Moment bounds for a linear bridge between formally t₂g¹ and t₂g⁴ ions

The cluster has eight orbitals and nine electrons, with model parameters in eV:
- ion A: orbitals xz, yz and xy at ε = −1; U = 8, J = 1
- ligand L: orbitals x and y at ε = 0; no interaction
- ion B: orbitals xz, yz and xy at ε = −21.5; U = 8, J = 1
Each atom has Σ εᵢnᵢ + U Σ nᵢ↑nᵢ↓, plus Kanamori's (U − 5J/2)nᵢnⱼ − 2J Sᵢ·Sⱼ + J(c†ᵢ↑c†ᵢ↓cⱼ↓cⱼ↑ + h.c.) for each pair of its orbitals. The hopping −t Σσ (c†ᵢσ cⱼσ + h.c.) has t = 0.5 for A(xz)–L(x), A(yz)–L(y), B(xz)–L(x) and B(yz)–L(y).

E(S) is this finite model's lowest energy with total spin S, measured from −52 eV, the rounded minimum without hopping. Do high-degree operators on single atoms or bilinears between atoms give the better lower bound?

Bounds are rounded outwards (lower ones down, upper ones up). Gaps and percentages come from the printed numbers, and those marked ≤ are rounded up.

Writing n(s) for n electrons with spin s, the interacting atoms have these lowest energies at and near their fillings:
- A: 0(0) at 0; 1(1/2) at −1; 2(0) at 5; 2(1) at 3
- B: 3(1/2) at −46.5; 3(3/2) at −49.5; 4(0) at −49; 4(1) at −51; 5(1/2) at −47.5

Without hopping, a lowest state has 1(1/2) on A, 4(0) on L and 4(1) on B, at −1 − 51. With it, numerical eigenvectors give E(1/2) ≤ −0.35755, E(3/2) ≤ −0.35920, E(5/2) ≤ 3.5571 and E(7/2) ≤ 12.8476. For certified lower bounds we minimize ⟨H⟩ over symmetric moments that make ⟨X†Y⟩ positive semidefinite for X and Y in one list for the whole cluster, in a state annihilated by Σnᵢ − 9 and by the total Sᶻ − S and S⁺. The list always has 1, c, c† and the bilinears within each atom.

One route adds the bilinears between atoms, which gives the D, Q and G conditions. The other makes each interacting atom's density matrix positive, and adds the spin-½ parts of its cubic operators c†cc and quintic ones c†c†ccc, with adjoints, in which just one orbital, a hopping one, appears an odd number of times. For example, with A's orbitals numbered in order, the commutator of c₁↑ with that atom's energy is −c₁↑ + 8n₁↓c₁↑ + 5n₂↑c₁↑ + 6n₂↓c₁↑ − S⁻₂c₁↓ + c†₁↓c₂↓c₂↑ + 5n₃↑c₁↑ + 6n₃↓c₁↑ − S⁻₃c₁↓ + c†₁↓c₃↓c₃↑. Spin dressing adds Sᶻc↑ + S⁻c↓, with an ion's spin and another atom's hopping electron.

constraints | moments for each S | seconds | E(1/2) ≥ | E(3/2) ≥ | gap/|E(3/2)|
atomic density matrices | 232, 232 | 0.4 | −0.533 | −0.3957 | 10%
those + cubic | 386, 386 | 0.8 | −0.3789 | −0.3603 | 0.31%
those + cubic + quintic | 1792, 1792 | 14 | −0.3663 | −0.35960 | 0.11%
DQG | 366, 366 | 1.0 | −0.3622 | −0.3611 | 0.53%
DQG + atomic density matrices | 442, 442 | 1.3 | −0.3610 | −0.3606 | 0.39%
both routes | 1946, 1946 | 18 | −0.35841 | −0.35922 | ≤0.01%
both + spin dressing | 2312, 2312 | 35 | −0.35812 | −0.35922 | ≤0.01%

For the quartet, which hopping takes down to −0.359 eV, the atomic route ends within 0.4 meV, while DQG leaves 1.9 meV. The trial states put the doublet 1.65 meV above the quartet, and the table proves at least 1.08 meV. These are some uncertified optimal moments for S = 3/2, each rounded on its own, where a hop is Σσ (c†c + h.c.).

mean of | first row | with cubic | DQG | last row | trial state, symmetrized
electrons in A(xz) | 0.053 | 0.025 | 0.025 | 0.024 | 0.024
electrons in A(xy) | 0.986 | 1.000 | 0.999 | 1.000 | 1.000
electrons in L(x) | 1.949 | 1.957 | 1.957 | 1.958 | 1.958
electrons in B(xz) | 1.004 | 1.019 | 1.019 | 1.018 | 1.018
electrons in B(xy) | 2.000 | 1.997 | 1.999 | 2.000 | 2.000
spin squared on A | 0.866 | 0.799 | 0.799 | 0.798 | 0.798
spin squared on B | 1.989 | 1.955 | 1.953 | 1.955 | 1.955
hop A(xz)–L(x) | 0.497 | 0.432 | 0.429 | 0.429 | 0.429
hop L(x)–B(xz) | 0.299 | 0.267 | 0.271 | 0.266 | 0.266
spin product of A and B | 0.445 | 0.492 | 0.496 | 0.496 | 0.496

Scaling every hopping changes the comparison as follows.

S | factor | E(S) ≤ | with cubic | gap | DQG | gap
1/2 | 0.25 | −0.023189 | −0.02339 | 0.87% | −0.023257 | 0.29%
1/2 | 0.5 | −0.09203 | −0.0937 | 1.8% | −0.09260 | 0.62%
1/2 | 2 | −1.3048 | −1.490 | 14% | −1.3325 | 2.1%
1/2 | 4 | −4.2342 | −5.105 | 21% | −4.338 | 2.5%
3/2 | 0.25 | −0.023196 | −0.023202 | ≤0.03% | −0.023213 | ≤0.08%
3/2 | 0.5 | −0.092149 | −0.092211 | 0.067% | −0.09233 | 0.20%
3/2 | 2 | −1.3227 | −1.3386 | 1.2% | −1.3329 | 0.77%
3/2 | 4 | −4.3523 | −4.478 | 2.9% | −4.3759 | 0.54%